Five impenetrable particles of unequal masses

Point particles of masses 2, 1, 2, 6 and 6 keep that order in a hard box of length 1. H = −Σ(1/mᵢ)∂ᵢ², and ψ vanishes at every contact, so this is a billiard in a 5-simplex. Bound its ground energy E, in units of π².

Bounds are rounded outwards (lower ones down, upper ones up). Percentages come from the printed bounds.

Equal masses m are free fermions with E = 55/m, and adding mass lowers E, so 55/6 ≤ E ≤ 55.

Let s₀, …, s₅ be the gaps. Their product φ is positive, and its local energy Hφ/φ, whose minimum is a lower bound (Barta), is 1/(s₀s₁) + 2/(s₁s₂) + 1/(s₂s₃) + 1/(3s₃s₄) + 1/(3s₄s₅). Apply AM–GM with the weights (8, 8, 6, 3, 6)/31. The resulting monomial is least at s = (8, 16, 14, 9, 9, 6)/62, so π²E ≥ 8×31³/(6⁶·8¹⁶·9¹⁸·12⁶·14¹⁴·16²⁴·18³·36⁶)^(1/31), or E ≥ 13.51.

Dropping the kinetic energy of every (k + 1)-th particle turns it into a wall that may stand anywhere. A block between walls costs e/length², and by Hölder the blocks together cost at least (Σ∛e)³. Unequal blocks are triangles and tetrahedra, certified by finite elements. Their e and all cube roots are rounded down.

k | frozen particles | blocks' masses and e | cost
1 | 1, 3, 5 | (1) 1; (6) 1/6 | (1 + 0.550)³ ≥ 3.723
1 | 2, 4 | (2) 1/2; (2) 1/2; (6) 1/6 | (0.793 + 0.793 + 0.550)³ ≥ 9.745
2 | 1, 4 | (1, 2) 3.643; (6) 1/6 | (1.538 + 0.550)³ ≥ 9.103
2 | 2, 5 | (2) 1/2; (2, 6) 1.555 | (0.793 + 1.158)³ ≥ 7.426
2 | 3 | (2, 1) 3.643; (6, 6) 5/6 | (1.538 + 0.941)³ ≥ 15.23
3 | 1, 5 | (1, 2, 6) 6.832 | (1.897)³ ≥ 6.826
3 | 2 | (2) 1/2; (2, 6, 6) 3.665 | (0.793 + 1.541)³ ≥ 12.71
3 | 3 | (2, 1) 3.643; (6, 6) 5/6 | (1.538 + 0.941)³ ≥ 15.23
3 | 4 | (2, 1, 2) 8.892; (6) 1/6 | (2.071 + 0.550)³ ≥ 18.00

Each particle moves in k of its k + 1 rows, so E ≥ 3.723 + 9.745 ≥ 13.46, E ≥ (9.103 + 7.426 + 15.23)/2 ≥ 15.87 and E ≥ (6.826 + 12.71 + 15.23 + 18.00)/3 ≥ 17.58. From above, try Πsᵃ, with a power a for each gap.

gap | adjacent Σ1/m | a | Σ(1/m)/(2a − 1) | mean s
s₀ | 1/2 | 5/4 | 1/3 | 3.5/24 = 0.146
s₁ | 1/2 + 1 = 3/2 | 2 | 1/2 | 5/24 = 0.208
s₂ | 1 + 1/2 = 3/2 | 2 | 1/2 | 5/24 = 0.208
s₃ | 1/2 + 1/6 = 2/3 | 3/2 | 1/3 | 4/24 = 0.167
s₄ | 1/6 + 1/6 = 1/3 | 5/4 | 2/9 | 3.5/24 = 0.146
s₅ | 1/6 | 1 | 1/6 | 3/24 = 0.125

With Σ(2a + 1) = 24 and the fourth column's sum, Dirichlet's integral gives π²E ≤ 23×22×(37/18)/4. A polynomial factor improves on it:

degree | terms | E ≤ | excess over 18.00 | time
0 | 1 | 26.35 | 46% | 5 ms
1 | 6 | 25.70 | 43% | 5 ms
2 | 21 | 24.21 | 35% | 6 ms
3 | 56 | 23.47 | 30% | 9 ms

So 18.00 ≤ E ≤ 23.47, where the lower bound is the cost of freezing particle 4, since each row is a bound by itself. The last trial state has the mean gaps (0.152, 0.220, 0.220, 0.168, 0.133, 0.107).